Moment hierarchy for the spin-2 Heisenberg model on the rhombus-decorated diamond lattice

Spins 2 sit on the infinite diamond lattice with every bond replaced by two paths of two bonds. Its 3D cell has ten sites (A1, A2, B1 to B8), and B7(0,0,−1) is B7 shifted by (0,0,−1) cells. Each cell's 16 bonds are equivalent, with J = 1: A1–B1, A1–B2, A1–B3, A1–B4, A1–B5, A1–B6, A1–B7(0,0,−1), A1–B8(0,1,0), A2–B1, A2–B2, A2–B3(0,−1,0), A2–B4(0,0,1), A2–B5(−1,0,0), A2–B6(−1,0,0), A2–B7, A2–B8.
H = Σ J Sᵢ·Sⱼ counts each bond once, with ħ = 1. Bound the ground-state energy per site, e.

Bounds and proved ranges are rounded outwards (lower ends down, upper ends up), and a tiny safety margin can shift even round values. Gaps and percentages come from the printed numbers.

Let c be the mean of ⟨S·S⟩ over the bonds. Then e = 1.6 c. Squares give a first bound. Their four-spin terms cancel by S×S = iS, and an unbonded pair is given its extreme S·S.
Let S be A1's spin, and L the sum over B1, B2, B3, B4, B5, B6, B7(0,0,−1), B8(0,1,0). For U = −17S − 2L + iS×L and V = 34 + S·L,
  0 ≤ U†·U + V² = 2890 + 165S·L + 10L².
On average S·L = 8c and L² ≤ 272, so 1320c ≥ −5610.
Multiplying by 0.001212 gives e ≥ −6.79932 + R, with the remainder R = 0.00016 c. Since c ≥ −6, R ≥ −0.00096. So e ≥ −6.8003.

Any state bounds e from above. These repeat a unit along the given cell vectors, perhaps with commuting or disjoint gates on top, so that interval arithmetic can evaluate them on the infinite lattice.
optimized unit | repeated by | e ≤
ten unentangled spins | (1,0,0) (0,1,0) (0,0,1) | −6.4 + 10⁻⁶
ten spins with 16 commuting gates exp(−iθSᶻSᶻ), one a bond, in local axes | (1,0,0) (0,1,0) (0,0,1) | −6.7279
three 6-site and two 1-site clusters | (1,0,0) (0,1,2) (0,1,0) | −6.5736
three 6-site and two 1-site clusters joined by four 2-site gates | (1,0,0) (1,−1,1) (0,1,1) | −6.6195

The matrix ⟨P†Q⟩ over any list of operators is positive semidefinite in every state. A ground state averaged over symmetries keeps its energy, so entries can be equated under translations and 96 point operations, and many vanish or coincide by spin symmetries and time reversal. Optimizing over the remaining entries, or moments, is a semidefinite program, whose dual certificate is verified in interval arithmetic. Lists are centred on A1 and B1, with 1 included, and reach is the sum of an operator's sites' distances from the centre, in bonds. For example, with A1, B1, B2 as sites 0 to 2, the matrix's real part, summed over components, includes
P \ Q | S₀ | S₁ | S₂ | iS₀×S₁ | iS₀×S₂
S₀ | 6 | c | c | −c | −c
S₁ | c | 6 | ⟨S₁·S₂⟩ | c | 0
S₂ | c | ⟨S₁·S₂⟩ | 6 | 0 | c
iS₀×S₁ | −c | c | 0 | 36 − c − ⟨(S₀·S₁)²⟩ | 6⟨S₁·S₂⟩ − Re⟨(S₀·S₁)(S₀·S₂)⟩
iS₀×S₂ | −c | 0 | c | 6⟨S₁·S₂⟩ − Re⟨(S₀·S₁)(S₀·S₂)⟩ | 36 − c − ⟨(S₀·S₂)²⟩

rung | operators added (how many at each centre) | moments | e ≥ | relative gap to −6.7279 | seconds
1 | Sᵢ to reach 1 (9+3) | 5 | −9.6001 | 43% | <0.1
2 | Sᵢ to reach 4 (49+58) | 44 | −9.6001 | 43% | <0.1
3 | Sᵢ·Sⱼ on bonds to reach 9 (136+100) | 154 | −9.6001 | 43% | 0.3
4 | Sᵢ×Sⱼ on bonds to reach 7 (64+64) | 263 | −6.9904 | 3.9% | 0.8
5 | rank-2 SᵢSⱼ on bonds to reach 9 (136+100) | 363 | −6.9899 | 3.9% | 2
6 | products of spins two steps apart to reach 2 (96+42) | 742 | −6.7702 | 0.63% | 3
7 | three-spin products to reach 4 (160+64) | 1056 | −6.7667 | 0.58% | 5
8 | Sᵢ·Sⱼ on bonds to reach 11 (208+208); Sᵢ×Sⱼ on bonds to reach 11 (208+208); rank-2 SᵢSⱼ on bonds to reach 11 (208+208); products of spins two steps apart to reach 4 (240+186); three-spin products to reach 5 (160+232) | 2483 | −6.7662 | 0.57% | 50
Rank 2 is the symmetric traceless part of the tensor product, and pairs two steps apart get all three products. Three-spin products live on connected triples, as Sᵢ(Sⱼ·Sₖ) and Sᵢ·(Sⱼ×Sₖ). The levels of an eight-arm star require 8c ≥ −34, but rungs 1, 2, 3, 4 and 5 have −48.001, −48.001, −48.001, −34.952 and −34.950. Rung 6 has −33.851.

Starting from rung 7's −6.7667, each group of operators is either dropped or extended by one shell, and the extensions' gains were used to choose rung 8:
operators | e ≥ if dropped | next reach (how many) | moments | e ≥ if extended
Sᵢ | −6.7727 | 5 (121+76) | 1224 | −6.7667
Sᵢ·Sⱼ on bonds | −6.7688 | 11 (208+208) | 1195 | −6.7667
Sᵢ×Sⱼ on bonds | −7.0132 | 9 (136+100) | 1056 | −6.7666
rank-2 SᵢSⱼ on bonds | −6.7670 | 11 (208+208) | 1467 | −6.7667
products of spins two steps apart | −6.7686 | 4 (240+186) | 1477 | −6.7663
three-spin products | −6.7702 | 5 (160+232) | 1597 | −6.7665
Dropping Sᵢ×Sⱼ on bonds costs most, 0.2465 or 635% of that rung's gap. Of the extensions that were run, that of products of spins two steps apart gains most, 0.0004 or 1.0% of that rung's gap. Adding products of spins two steps apart gained 0.2197 at first, but only 0.0019 of that is lost by dropping them now.

Rung 8 raises the −6.8003 worked out above to −6.7662, with a separate certificate that isn't printed. So −6.7662 ≤ e ≤ −6.7279, which is 0.3279 to 0.3662 below the unentangled state's −6.4. Quantum Monte Carlo on 640 sites at temperature 1/20 gives an uncertified −6.7640 ± 0.0015. Minimizing and maximizing a mean under rung 7 and e ≤ −6.7279 bounds it too.
symmetry-averaged mean | rung 8, uncertified | proved range
S·S on A1–A2 (2 steps) | 3.695 | 3.409 to 3.889
S·S on A1–B7 (3 steps) | −3.750 | −3.930 to −3.508
S·S on A1–A1(1,0,0) (4 steps) | 3.570 | 3.097 to 3.899 (valid, but the solve stopped short)